Charge transfer with six strictly correlated electrons on 10 sites of a square lattice

A finite lattice model has six electrons, at most two per site. The sites are A (1,0), B (2,0), C (3,0), D (4,0), E (0,1), F (1,1), G (2,1), H (3,1), J (3,2), K (4,2):

    A B C D
  E F G H
        J K

The Coulomb pair energy 60/r is rounded to w = 60, 42, 30, 27, 21, 20, 19, 17, 15 at squared distances r² = 1, 2, 4, 5, 8, 9, 10, 13, 17. A pair on one site has w = 120. For 0 ≤ x ≤ 1 the mean occupations are ρ = A 0.4, B 1.1 − x, C 0.7, D 0.1 + x, E 0.6, F x, G 0.5, H 0.9, J 0.6, K 1.1 − x. A plan is a mixture of configurations (lists of occupied sites) with these means, and V(x) is the least mean repulsion of any plan.

The pair energies are
    A   B   C   D   E   F   G   H   J   K
A 120  60  30  20  42  60  42  27  21  17
B     120  60  30  27  42  60  42  27  21
C         120  60  19  27  42  60  30  27
D             120  15  19  27  42  27  30
E                 120  60  30  20  19  15
F                     120  60  30  27  19
G                         120  60  42  27
H                             120  60  42
J                                 120  60
K                                     120

Lower bounds. For a potential u on the sites, let c be the least of repulsion minus summed u over the 2850 configurations. Averaging over a plan gives V(x) ≥ c + Σ u_i ρ_i(x), a line of slope u_D + u_F − u_B − u_K. Each u below is optimal at the stated x, and a configuration that attains c is in brackets.
1. At x = 0, u = (55, 125, 84, 20, 0, 45, 99, 122, 76, 101) has c = 584 − 563 = 21 (ABCHJK) and Σuρ = 536.3 − 161x, so V ≥ 557.3 − 161x.
2. At x = 1, u = (25, 48, 76, 91, 0, 65, 90, 101, 34, 1) has c = 540 − 392 = 148 (ACDFHJ) and Σuρ = 282.5 + 107x, so V ≥ 430.5 + 107x.
3. Lines 1 and 2 cross at x ≈ 0.47, where u = (39, 83, 96, 40, 0, 47, 82, 108, 65, 31) has c = 479 − 335 = 144 (ABDEHJ) and Σuρ = 389.4 − 27x, so V ≥ 533.4 − 27x.
4. Lines 1 and 3 cross at x ≈ 0.18, where u = (55, 107, 84, 20, 0, 45, 98, 121, 75, 41) has c = 509 − 408 = 101 (ABCEHK) and Σuρ = 448.5 − 83x, so V ≥ 549.5 − 83x.
5. Lines 2 and 3 cross at x ≈ 0.77, where u = (32, 75, 96, 36, 0, 68, 100, 106, 37, 1) has c = 466 − 301 = 165 (ACDEGJ) and Σuρ = 334.8 + 28x, so V ≥ 499.8 + 28x.
6. Lines 3 and 4 cross at x ≈ 0.29, where u = (55, 107, 112, 48, 0, 45, 98, 121, 75, 41) has c = 509 − 436 = 73 (ABCEHK) and Σuρ = 470.9 − 55x, so V ≥ 543.9 − 55x.
7. Lines 3 and 5 cross at x ≈ 0.61, where u = (25, 68, 96, 41, 0, 56, 90, 108, 60, 27) has c = 466 − 312 = 154 (ACDEGJ) and Σuρ = 364 + 2x, so V ≥ 518 + 2x.
8. Lines 2 and 5 cross at x ≈ 0.88, where u = (25, 50, 78, 34, 0, 63, 90, 101, 34, 1) has c = 466 − 261 = 205 (ACDEGJ) and Σuρ = 280.4 + 46x, so V ≥ 485.4 + 46x.
9. Lines 3 and 6 cross at x ≈ 0.38, where u = (47, 96, 106, 45, 0, 45, 90, 113, 70, 36) has c = 479 − 371 = 108 (ABDEHJ) and Σuρ = 431.4 − 42x, so V ≥ 539.4 − 42x.
10. Lines 3 and 7 cross at x ≈ 0.53, where u = (36, 80, 96, 40, 0, 63, 98, 108, 65, 31) has c = 466 − 335 = 131 (ACDEGJ) and Σuρ = 392.9 − 8x, so V ≥ 523.9 − 8x.
11. Lines 6 and 9 cross at x ≈ 0.35, where u = (53, 105, 112, 48, 0, 45, 96, 119, 73, 39) has c = 509 − 428 = 81 (ABCEHK) and Σuρ = 461.7 − 51x, so V ≥ 542.7 − 51x.
12. Lines 7 and 10 cross at x = 0.59, where u = (36, 79, 96, 41, 0, 63, 97, 108, 64, 31) has c = 466 − 334 = 132 (ACDEGJ) and Σuρ = 390.8 − 6x, so V ≥ 522.8 − 6x.

Upper bounds. At both ends, and wherever the highest line changes, a plan attains it:
x = 0: 0.4 ABCHJK + 0.2 BCEGHK + 0.1 BBEHJK + 0.1 BCEGJK + 0.1 BDEGHK + 0.1 BEGHKK costs 0.4·584 + 0.2·552 + 0.1·570 + 0.1·506 + 0.1·488 + 0.1·569 = 557.3.
Lines 1 and 4, x = 7.8/78 = 0.1: 0.3 ABCHJK + 0.2 BCEGHK + 0.2 BDEGHK + 0.1 ABEHJK + 0.1 BCEGJK + 0.1 BCFHJK costs 0.3·584 + 0.2·552 + 0.2·488 + 0.1·500 + 0.1·506 + 0.1·574 = 541.2.
Lines 4 and 6, x = 5.6/28 = 0.2: 0.2 ABCHJK + 0.2 BCFHJK + 0.2 BDEGHK + 0.1 ABDEHJ + 0.1 ACEGHK + 0.1 BCEGHK + 0.1 BCEGJK costs 0.2·584 + 0.2·574 + 0.2·488 + 0.1·479 + 0.1·500 + 0.1·552 + 0.1·506 = 532.9.
Lines 6 and 11, x = 1.2/4 = 0.3: 0.3 BCFHJK + 0.2 ABDEHJ + 0.2 BCEGHK + 0.1 ACDGJK + 0.1 ACEGHK + 0.1 BDEGHK costs 0.3·574 + 0.2·479 + 0.2·552 + 0.1·502 + 0.1·500 + 0.1·488 = 527.4.
Lines 11 and 9, x = 3.3/9 = 11/30: 7/30 ACEGHK + 7/30 BCFHJK + 1/6 BDEGHK + 2/15 ABDEHJ + 2/15 BCDFHJ + 1/15 BCEGJK + 1/30 ACDGJK costs (7/30)·500 + (7/30)·574 + (1/6)·488 + (2/15)·479 + (2/15)·583 + (1/15)·506 + (1/30)·502 = 524.
Lines 9 and 3, x = 6/15 = 0.4: 0.3 BCFHJK + 0.2 ACEGHK + 0.2 BDEGHK + 0.1 ABDEHJ + 0.1 ACDEGJ + 0.1 BCDFHJ costs 0.3·574 + 0.2·500 + 0.2·488 + 0.1·479 + 0.1·466 + 0.1·583 = 522.6.
Lines 3 and 10, x = 9.5/19 = 0.5: 0.3 ACEGHK + 0.2 BCDFHJ + 0.1 ACDEGJ + 0.1 BCFHJK + 0.1 BDEFHJ + 0.1 BDEGHK + 0.1 BDFHJK costs 0.3·500 + 0.2·583 + 0.1·466 + 0.1·574 + 0.1·487 + 0.1·488 + 0.1·518 = 519.9.
Lines 10 and 12, x = 1.1/2 = 0.55: 0.35 ACEGHK + 0.25 BCDFHJ + 0.15 BDEFHJ + 0.1 BDFHJK + 0.05 ACDEGJ + 0.05 BDEGHK + 0.05 CDFGJK costs 0.35·500 + 0.25·583 + 0.15·487 + 0.1·518 + 0.05·466 + 0.05·488 + 0.05·524 = 519.5.
Lines 12 and 7, x = 4.8/8 = 0.6: 0.3 ACEGHK + 0.2 BCDFHJ + 0.2 BDEFHJ + 0.1 ACDFHJ + 0.1 BDEGHK + 0.1 CDFGJK costs 0.3·500 + 0.2·583 + 0.2·487 + 0.1·540 + 0.1·488 + 0.1·524 = 519.2.
Lines 7 and 5, x = 18.2/26 = 0.7: 0.3 BDEFHJ + 0.2 ACEGHK + 0.2 CDFGHK + 0.1 ACDEGJ + 0.1 ACDFHJ + 0.1 BCDFHJ costs 0.3·487 + 0.2·500 + 0.2·572 + 0.1·466 + 0.1·540 + 0.1·583 = 519.4.
Lines 5 and 8, x = 14.4/18 = 0.8: 0.3 BDEFHJ + 0.2 ACDFHJ + 0.2 CDFGHK + 0.1 ACDEGJ + 0.1 ACEGHK + 0.1 CDEFGH costs 0.3·487 + 0.2·540 + 0.2·572 + 0.1·466 + 0.1·500 + 0.1·571 = 522.2.
Lines 8 and 2, x = 54.9/61 = 0.9: 0.3 ACDFHJ + 0.2 BDEFHJ + 0.2 CDEFGH + 0.1 ADEGHK + 0.1 CDEFGJ + 0.1 CDFGHK costs 0.3·540 + 0.2·487 + 0.2·571 + 0.1·456 + 0.1·504 + 0.1·572 = 526.8.
x = 1: 0.4 ACDFHJ + 0.2 CDEFGH + 0.1 BDEFHJ + 0.1 CDEFGJ + 0.1 DDEFGH + 0.1 DEFGHK costs 0.4·540 + 0.2·571 + 0.1·487 + 0.1·504 + 0.1·586 + 0.1·496 = 537.5.
Mixing neighbouring plans attains it in between, so V is exact throughout. Its greatest sag below its end-to-end chord is 27.5, and relative to that the largest gap was 144% with 2 lines, 31% with 3 or 4, 8.9% with 5, 8.4% with 6, 5.1% with 7, 2.1% with 8 or 9, 0.67% with 10 and 0.29% with 11.

At a kink two potentials are optimal, so their difference stops a combination of counts n from fluctuating:
x | slope | in every optimal plan
0.1 | −161 → −83 | 60n(K) + 18n(B) + n(GHJ) = 80, and also n(B) = 1
0.2 | −83 → −55 | n(CD) = 1
0.3 | −55 → −51 | n(CDEF) = 2
11/30 | −51 → −42 | 2n(EF) + n(DJK) − n(B) = 3
0.4 | −42 → −27 | 7n(F) + 5n(E) − 3n(AG) − 5n(C) − 8n(B) = −6, and also n(EF) = 1
0.5 | −27 → −8 | 16n(FG) − 3n(AB) = 13
0.55 | −8 → −6 | n(D) − n(BGJ) = −1
0.6 | −6 → 2 | 11n(AB) + 7n(FG) + 4n(JK) = 22, and also n(ABJK) = 2
0.7 | 2 → 28 | 12n(F) + 10n(G) + 7n(AB) − 2n(H) − 5n(D) − 23n(J) − 26n(K) = −11, and also n(JK) = 1
0.8 | 28 → 46 | 5n(EK) + 3n(D) + 2n(J) − 2n(A) − 5n(G) − 13n(C) − 20n(B) = −10, and also n(BC) = 1
0.9 | 46 → 107 | 57n(D) + 2n(F) − 2n(BC) = 57, and also n(D) = 1
For any bias b between −161 and −83, V(x) − bx is least at x = 0.1.